Gap of a frustration-free condensate with 4 modes

N bosons with annihilators a, b, c, d have the Hamiltonian H/N, where H = 2B₁†B₁ + 2B₂†B₂ + B₃†B₃ + B₄†B₄ + B₅†B₅ + B₆†B₆ + B₇†B₇ and
B₁ = 2a² − ab
B₂ = 2ac − bc
B₃ = 4ac − bd
B₄ = 2ad − bd
B₅ = 2c² − cd
B₆ = 4c² − d²
B₇ = 2cd − d²
Bound the least nonzero level Δ as N → ∞.

All bounds are rounded outwards (lower ones down, upper ones up). The percentage width comes from the printed bounds.

H is a sum of positive terms hᵢⱼ, one for each pair of particles. On monomials in the creation operators it acts by differentiation, and is an integer matrix. It conserves n(c) + n(d). Two particles: H = [[16,−4], [−8,2]] on a²,ab; H = [[24,0,−4,−4], [0,4,0,−2], [−4,0,2,0], [−4,−2,0,2]] on ac,ad,bc,bd; H = [[40,−2,−8], [−4,5,−4], [−8,−2,4]] on c²,cd,d²; and H = 0 on any other pair. So a pair term has norm at most 41.828.

Upper bounds. A condensate φ on which every B vanishes has zero energy. Move one boson to an eigenvector of the weighted sum of ∇B∇Bᵀ/|φ|². That state is an eigenstate of H/N up to an error of order 1/√N, so each nonzero eigenvalue x is at least Δ. A search for condensates with low x gave these examples. By amplitudes a:b:c:d,
0:1:0:0 has [[2,0,0,0], [0,0,0,0], [0,0,2,0], [0,0,0,2]], x(x − 2)³ = 0, so Δ ≤ 2.
1:2:0:0 has [[8,−4,0,0], [−4,2,0,0], [0,0,16,−8], [0,0,−8,4]]/5, x²(x − 2)(x − 4) = 0, so Δ ≤ 2.
0:0:1:2 has [[40,−20,0,0], [−20,10,0,0], [0,0,84,−42], [0,0,−42,21]]/5, x²(x − 10)(x − 21) = 0, so Δ ≤ 10.
6:12:1:2 has [[328,−164,96,−48], [−164,82,−48,24], [96,−48,660,−330], [−48,24,−330,165]]/185, x²(1369x² − 9139x + 12954) = 0, so Δ ≤ 2.043.
1:2:1:2 has [[48,−24,16,−8], [−24,12,−8,4], [16,−8,100,−50], [−8,4,−50,25]]/10, x²(2x² − 37x + 142) = 0, so Δ ≤ (37 − √233)/4 ≤ 5.434.
1:2:2:4 has [[168,−84,32,−16], [−84,42,−16,8], [32,−16,352,−176], [−16,8,−176,88]]/25, x²(25x² − 650x + 3632) = 0, so Δ ≤ (65 − √593)/5 ≤ 8.130.

Lower bounds. H² sums products of pair terms that coincide (≥ 0), share one particle (T) or are disjoint (R ≥ 0). If T + tR ≥ κH for n particles and some fixed t, averaging over the n-subsets of N particles gives T + tR(n − 3)/(N − 3) ≥ κH(N − 2)/(n − 2). For large N the left side is at most H², so Δ ≥ κ/(n − 2). For n = 3, κ is the least generalized eigenvalue away from the zero mode. On the classes of connected states on which H acts:
a³,a²b,ab²: H = [[48,−8,0], [−24,20,−8], [0,−8,4]], T = [[1632,−400,64], [−1200,296,−48], [192,−48,8]], κ² − 36κ + 4 = 0, κ = 18 − 8√5
a²c,a²d,abc,abd,b²c,b²d: H = [[64,0,−8,−4,0,0], [0,24,0,−6,0,0], [−16,0,28,0,−8,−8], [−8,−12,0,8,0,−4], [0,0,−4,0,4,0], [0,0,−4,−2,0,4]], T = [[2752,32,−560,−184,64,80], [32,320,0,−108,0,24], [−1120,0,312,56,−48,−48], [−368,−216,56,96,0,−24], [64,0,−24,0,8,0], [80,24,−24,−12,0,8]], 15κ⁵ − 950κ⁴ + 13624κ³ − 46512κ² + 26960κ + 30688 = 0, κ = −0.5438
ac²,acd,ad²,bc²,bcd,bd²: H = [[88,−2,−8,−8,−4,0], [−4,33,−4,0,−6,−8], [−8,−2,12,0,0,−4], [−8,0,0,44,−2,−8], [−8,−6,0,−4,9,−4], [0,−4,−4,−8,−2,8]], T = [[5024,−136,−448,−832,−256,128], [−272,504,−128,120,−104,−80], [−448,−64,104,96,52,−40], [−832,60,96,360,0,−64], [−512,−104,104,0,80,−16], [128,−40,−40,−64,−8,48]], κ = 0.04421
c³,c²d,cd²,d³: H = [[120,−4,−8,0], [−12,50,−8,−24], [−24,−8,14,−12], [0,−8,−4,12]], T = [[9624,−468,−696,192], [−1404,1050,−168,−360], [−2088,−168,330,−108], [192,−120,−36,120]], 7κ³ − 776κ² + 18417κ − 107640 = 0, κ = 8.942
That proves nothing.
For n = 4, t = 1, κ is the least generalized eigenvalue away from the zero mode. On the classes of connected states on which H acts:
a⁴,a³b,a²b²,ab³: H = [[96,−12,0,0], [−48,54,−16,0], [0,−24,24,−12], [0,0,−8,6]], T + R = [[8064,−1584,192,0], [−6336,2904,−960,192], [1152,−1440,624,−144], [0,192,−96,24]], (κ − 36)(κ² − 90κ + 24) = 0, κ = 45 − √2001
the 8 states connected to a³c: κ = −0.8225
the 9 states connected to a²c²: κ = 0.5845
the 8 states connected to ac³: κ = 7.379
c⁴,c³d,c²d²,cd³,d⁴: H = [[240,−6,−8,0,0], [−24,135,−12,−24,0], [−48,−18,64,−18,−48], [0,−24,−12,27,−24], [0,0,−8,−6,24]], T + R = [[48096,−1884,−2016,288,384], [−7536,14022,−1608,−2640,1152], [−12096,−2412,3372,−684,−1728], [1152,−2640,−456,1278,−624], [384,288,−288,−156,576]], κ = 21.87
That proves nothing.

Lower bounds on Δ as n grows. Knabe's version uses only the n-particle gap ε and the pair term's norm, and the other columns are κ/(n − 2):
n | largest matrix | gap ε of H ≥ | Knabe (ε − 41.828)/(n − 2) | t = 0 | t = 1 | t = 100 | seconds
3 | 6 | 3.016 | none | fails (≈ −0.54) | fails (≈ −0.54) | fails (≈ −0.54) | 0.03
4 | 9 | 4.355 | none | fails (≈ −0.45) | fails (≈ −0.41) | fails (≈ −0.026) | 0.03
5 | 12 | 5.568 | none | fails (≈ −0.37) | fails (≈ −0.30) | 0.269 | 0.05
7 | 20 | 7.745 | none | fails (≈ −0.25) | fails (≈ −0.12) | 0.528 | 0.07
10 | 36 | 10.84 | none | fails (≈ −0.14) | 0.0752 | 0.813 | 0.1
15 | 72 | 16.32 | none | fails (≈ −0.024) | 0.319 | 1.20 | 0.3
25 | 182 | 29.5 | none | 0.0786 | 0.594 | 1.68 | 2

So 1.68 ≤ Δ ≤ 2, a width of 16% of the upper bound. A worst state (uncertified) at n = 25, t = 100 has mean composition 12:88:≈0:≈0%, against 20:80:0:0% for the nearest tied best condensate above.